Weighted clusters for the spin-1/2 Heisenberg model on a six-coordinated tetragonal net, J = (1, 1, 1)

Spins 1/2 sit on an infinite six-coordinated tetragonal net. Its 3D cell has four sites (A1 to A4), and A3(0,−1,0) is A3 shifted by (0,−1,0) cells. Each cell's twelve bonds form three symmetry classes:
class 1, J₁ = 1: A1–A2, A1–A4, A2–A3, A3–A4 (making squares)
class 2, J₂ = 1: A1–A3(0,−1,0), A1–A3(0,−1,−1), A2–A4(1,0,0), A2–A4(1,0,−1) (making chains)
class 3, J₃ = 1: A1–A2(0,−1,−1), A1–A4(1,0,0), A2–A3(1,0,−1), A3–A4(0,1,0) (making chains)
H = Σ J Sᵢ·Sⱼ counts each bond once, with ħ = 1. Bound the ground-state energy per site, e.

Bounds are rounded outwards (lower ones down, upper ones up), and a tiny safety margin can shift even round values. Gaps and percentages come from the printed numbers.

Let c₁, c₂, c₃ be the means of ⟨S·S⟩ over each class. Then e = c₁ + c₂ + c₃. Adding angular momenta shows c₁ + c₂ + c₃ ≥ −3/4 on a triangle (A1, A4, A3(0,−1,0)). Multiplying by 1 gives e ≥ −0.7500.

Any state bounds e from above. These repeat a unit along the given cell vectors, perhaps with commuting or disjoint gates on top, so that interval arithmetic can evaluate them on the infinite lattice.
optimized unit | repeated by | e ≤
twelve unentangled spins | (1,0,0) (0,3,1) (0,0,1) | −0.375 + 10⁻⁶
twelve spins with 36 commuting gates exp(−iθSᶻSᶻ), one a bond, in local axes | (1,0,0) (0,3,1) (0,0,1) | −0.5049
one 16-site cluster | (1,1,1) (1,1,−1) (1,−1,0) | −0.4597
one 16-site cluster joined by four 4-site gates | (1,1,1) (1,1,−1) (1,−1,0) | −0.5050

For Anderson's cluster bound, spread one cell's total couplings, 4 for c₁, 4 for c₂ and 4 for c₃, over the matching terms in a cluster, to make an operator W. Averaged over its symmetry copies, ⟨W⟩ = 4e in the ground state, so e ≥ λ/4 for its lowest eigenvalue λ. The weights can be tuned, and other terms added with weights that cancel over equivalent places, since neither changes that average. These are six of 48 clusters tried with tuned weights, each the best trade-off of bound and simplicity in its size range, except IV, picked as a weaker contrast:
I, a class-1 bond with two of its nine neighbours: A1, A2, A4(1,0,0), A2(0,−1,−1)
II, A1 with its six neighbours and one further site: A1, A3(0,−1,0), A4, A3(0,−1,−1), A2(0,−1,−1), A2, A4(1,0,0), A3
III, A1 with its six neighbours and four further sites: A1, A3(0,−1,0), A4, A3(0,−1,−1), A2(0,−1,−1), A2, A4(1,0,0), A3, A2(0,−1,0), A1(0,0,1), A2(−1,0,1)
IV, a class-1 square with four of its twelve neighbours and four further sites: A1, A2, A3, A4, A3(0,−1,0), A4(1,0,0), A1(0,1,1), A2(−1,0,1), A1(0,0,1), A2(0,0,1), A3(0,0,1), A4(0,0,1)
V, a class-1 bond with its nine neighbours and two further sites: A1, A2, A4(1,0,0), A4, A3, A3(0,−1,0), A1(0,1,1), A3(0,−1,−1), A2(0,−1,−1), A4(1,0,−1), A3(1,0,−1), A1(0,0,−1), A2(−1,0,1)
VI, a class-1 bond with its nine neighbours and three further sites: A1, A2, A4(1,0,0), A4, A3, A3(0,−1,0), A1(0,1,1), A3(0,−1,−1), A2(0,−1,−1), A4(1,0,−1), A3(1,0,−1), A1(0,0,−1), A2(0,0,−1), A2(−1,0,1)

The table has certified lower bounds on e, with the number of free weights in brackets. The gap is from a row's best bound to the best trial state's energy, relative to that energy's magnitude, 0.5050.
cluster | sites | bonds by class | equal weights | tuned weights | added pair terms | added four-site terms | gap | seconds
I | 4 | 1+1+2 | −1.1831 | −0.7501 (1) | none free | none free | 49% | <0.1
II | 8 | 5+3+3 | −0.8817 | −0.6501 (8) | −0.6501 (11) | −0.6500 (24) | 29% | 0.1
III | 11 | 6+5+5 | −0.7976 | −0.6501 (13) | −0.6497 (27) | not run | 29% | 1
IV | 12 | 8+8+4 | −1.0375 | −0.7501 (2) | −0.7501 (3) | −0.7501 (5) | 49% | 0.5
V | 13 | 6+7+7 | −0.7589 | −0.6410 (17) | −0.6382 (47) | not run | 26% | 20
VI | 14 | 7+8+7 | −0.7710 | −0.6406 (19) | −0.6370 (59) | not run | 26% | 16
On VI, tuned weights close 49% of the gap from −0.7710 and added pair terms 1.4%. The 11 sites of III beat the 12 of IV by 0.1004.

Number the sites of II from 1 to 8. Each row's terms share its weight evenly.
for | terms | equal weight | mean in a ground state of that W | tuned weight
c₁ | 1–3 | 0.8 | 0.103 | 1.6
c₁ | 1–6 | 0.8 | 0.103 | 1.6
c₁ | 3–8 | 0.8 | −0.363 | 0
c₁ | 4–5 | 0.8 | 0.250 | 0.8
c₁ | 6–8 | 0.8 | −0.363 | 0
c₂ | 1–2 | 4/3 | −0.200 | 1.6
c₂ | 1–4 | 4/3 | −0.454 | 1.6
c₂ | 6–7 | 4/3 | −0.588 | 0.8
c₃ | 1–5 | 4/3 | −0.454 | 1.6
c₃ | 1–7 | 4/3 | −0.200 | 1.6
c₃ | 2–3 | 4/3 | −0.588 | 0.8
Equal weights let c₁ be −0.363 on 3–8 but 0.250 on the equivalent 4–5. Tuning gives these two terms the weights 0 and 0.80, and both means become −0.217 in a mixture of the tuned W's lowest states. For total Sᶻ = 1, 2, 3, 4, W's lowest levels are −2.6000, −2.6000, −2.6000, 3.0000, and no other sector goes below the least of them. With these rounded weights, interval Cholesky factorization proves W ≥ −2.6001, so e ≥ −0.6501.

The best lower bound is the table's entry for VI with added pair terms, whose certificate isn't printed. So −0.6370 ≤ e ≤ −0.5050, which is 0.1300 to 0.2620 below the unentangled state's −0.375. Diagonalizing 20 sites with periods (1,1,−1) (1,0,1) (1,−1,−2) gives an uncertified −0.5544.
uncertified mean | optimum of cluster VI | best trial state | difference × coefficient in e
c₁ | −0.1712 | −0.2557 | −0.0845
c₂ | −0.2163 | −0.0450 | 0.1713
c₃ | −0.2495 | −0.2043 | 0.0452
The last column adds up to 0.1320, which is cluster VI's gap.

Retuning cluster V, without added terms, at other values of J₂ gives these bounds, beside its uncertified means:
J₂ | e ≥ | c₁ | c₂ | c₃
0.25 | −0.6769 | −0.35 | 0.19 | −0.37
0.5 | −0.6337 | −0.33 | 0.13 | −0.36
0.75 | −0.6191 | −0.27 | −0.005 | −0.34
1.25 | −0.7264 | −0.11 | −0.40 | −0.12
1.5 | −0.8317 | −0.08 | −0.44 | −0.10
2 | −1.0590 | −0.05 | −0.47 | −0.07
Used as a trial state at another J₂, the original ground state has energy e + (c₂)(J₂ − 1), which can't be below that row's bound. Since e ≤ −0.5050, J₂ = 2 gives c₂ ≥ (−1.0590 + 0.5050)/1 ≥ −0.554 and J₂ = 0.25 gives c₂ ≤ (−0.6769 + 0.5050)/(−0.75) ≤ 0.230.